Sums of squares for a spin-½ chain with XZX, XZ, ZX and YY terms

Each site n ∈ ℤ has a spin ½, with Pauli matrices Xₙ, Yₙ, Zₙ, and

H = Σₙ [XₙZₙ₊₁Xₙ₊₂ + 0.75 (XₙZₙ₊₁ + ZₙXₙ₊₁) + 0.5 YₙYₙ₊₁].

Bound the ground-state energy per site, e, by writing H as a constant plus squares.

Bounds are rounded outwards (lower ones down, upper ones up). Gaps come from the printed numbers, unless stated otherwise.

Term by term, e ≥ −3. Anticommuting terms do better: (0.75X₁Z₂ + X₂Z₃X₄)² = 1.5625 and (0.75Z₁X₂ + 0.5Y₂Y₃)² = 0.8125, so e ≥ −1.25 − √0.8125 ≥ −2.152.

A square A†A has a nonnegative mean, and a Pauli string's lies in [−1, 1]. Write ≃ for equality once summed over translates.
A = 4 + 2Y₃Y₄ + 3Z₃X₄ + 4X₁Z₂X₃ has A†A = 45 + 12X₃Z₄ + 16Y₃Y₄ + 24Z₃X₄ + 32X₁Z₂X₃ ≃ 45 + 12X₁Z₂ + 16Y₁Y₂ + 24Z₁X₂ + 32X₁Z₂X₃.
The summand of H is then ≃ 0.03125 A†A − 1.40625 + 0.375 X₁Z₂, so e ≥ −1.40625 − 0.375 = −1.78125.

A better choice:
B = 11 − X₃ + 4Y₃Y₄ + 8Z₃X₄ + 8X₁Z₂X₃ has B†B = 266 − 22X₃ − 16X₁Z₂ + 64X₃Z₄ + 88Y₃Y₄ + 176Z₃X₄ + 176X₁Z₂X₃ ≃ 266 − 22X₁ + 48X₁Z₂ + 88Y₁Y₂ + 176Z₁X₂ + 176X₁Z₂X₃.
C = 12 + 9X₁Z₂ + 4Y₁Y₂ + 2X₂Z₃ + 8X₂Z₃X₄ has C†C = 309 + 32X₄ + 216X₁Z₂ + 96Y₁Y₂ + 72Z₁X₂ + 48X₂Z₃ + 192X₂Z₃X₄ ≃ 309 + 32X₁ + 264X₁Z₂ + 96Y₁Y₂ + 72Z₁X₂ + 192X₁Z₂X₃.
The summand of H is then ≃ 0.00322 B†B + 0.00226 C†C − 1.55486 − 0.00148 X₁ − 0.0012 X₁Z₂ − 0.00032 Y₁Y₂ + 0.02056 Z₁X₂ − 0.00064 X₁Z₂X₃, so e ≥ −1.57906, after subtracting the sizes of the leftover strings.

A better choice:
D = 11 + 8X₁Z₂ + 4Y₁Y₂ + 2X₂Z₃ + 8X₂Z₃X₄ has D†D = 269 + 32X₄ + 176X₁Z₂ + 88Y₁Y₂ + 64Z₁X₂ + 44X₂Z₃ + 176X₂Z₃X₄ ≃ 269 + 32X₁ + 220X₁Z₂ + 88Y₁Y₂ + 64Z₁X₂ + 176X₁Z₂X₃.
E = 12 − 2X₃ + 4Y₃Y₄ + 9Z₃X₄ + 8X₁Z₂X₃ has E†E = 309 − 48X₃ − 32X₁Z₂ + 72X₃Z₄ + 96Y₃Y₄ + 216Z₃X₄ + 192X₁Z₂X₃ ≃ 309 − 48X₁ + 40X₁Z₂ + 96Y₁Y₂ + 216Z₁X₂ + 192X₁Z₂X₃.
F = 5 + Z₂X₃ + 2Y₃Y₄ + 4Z₃X₄ + 4X₁Z₂X₃ has F†F = 62 + 8X₁ + 10Z₂X₃ + 16X₃Z₄ + 20Y₃Y₄ + 40Z₃X₄ + 40X₁Z₂X₃ ≃ 62 + 8X₁ + 16X₁Z₂ + 20Y₁Y₂ + 50Z₁X₂ + 40X₁Z₂X₃.
The summand of H is then ≃ 0.00288 D†D + 0.00221 E†E + 0.0017 F†F − 1.56301 + 0.00032 X₁ + 0.0008 X₁Z₂ + 0.0004 Y₁Y₂ + 0.00332 Z₁X₂ + 0.0008 X₁Z₂X₃, so e ≥ −1.56865, after subtracting the sizes of the leftover strings.

Matrix-product states of bond dimension χ give e ≤ −1.474 (χ = 2), −1.4866 (χ = 4) and −1.4867 (χ = 8 to 32). From its unrounded means, the best has ⟨D†D⟩ = 13.4, ⟨E†E⟩ = 15.43 and ⟨F†F⟩ = 3.5. With their weights these contribute 0.0386 + 0.0341 + 0.0060 = 0.0787 to its excess of about 0.0820 over −1.56865, and the leftover strings the rest. The best product state found has −1.2500, which puts the correlation energy at about 0.2367. Gaps to −1.4867 below are fractions of that.

A semidefinite program finds the best squares built from all strings, of limited length, in a window of sites, with leftover terms of H bounded by their size:

most factors | most sites spanned | window | strings | e ≥ | gap | time
1 | 1 | 4 | 13 | −3 | 639% | 0.01 s
1 | 1 | 12 | 37 | −3 | 639% | 0.02 s
2 | 2 | 4 | 40 | −1.533 | 20% | 0.02 s
2 | 2 | 10 | 112 | −1.510 | 9.8% | 0.3 s
2 | 3 | 6 | 100 | −1.499 | 5.2% | 0.2 s
3 | 3 | 4 | 112 | −1.533 | 20% | 0.1 s
3 | 3 | 6 | 208 | −1.498 | 4.8% | 2 s
2 | 3 | 10 | 184 | −1.4936 | 2.9% | 2 s

So −1.4936 ≤ e ≤ −1.4867. The lower bound comes from the row (2, 3, 10), by a separate certificate that is not printed. The row (2, 3, 6) falls from −1.499 to −1.502 when the squares may not use Xₙ anywhere, −1.501 without Zₙ, −1.500 without XₙZₙ₊₁, −1.500 without ZₙXₙ₊₁, −1.500 without YₙXₙ₊₁, −1.500 without XₙYₙ₊₁ and −1.500 without XₙXₙ₊₂. Dropping XₙXₙ₊₁ alone widens its unrounded gap by under 2%. Other strings, which it uses no more than these, were not tested.

uncertified mean | best row's optimum | trial state
XₙZₙ₊₁Xₙ₊₂ | −0.817 | −0.814
XₙZₙ₊₁ | −0.494 | −0.504
ZₙXₙ₊₁ | −0.494 | −0.504
YₙYₙ₊₁ | 0.129 | 0.167
Xₙ | 0.487 | 0.505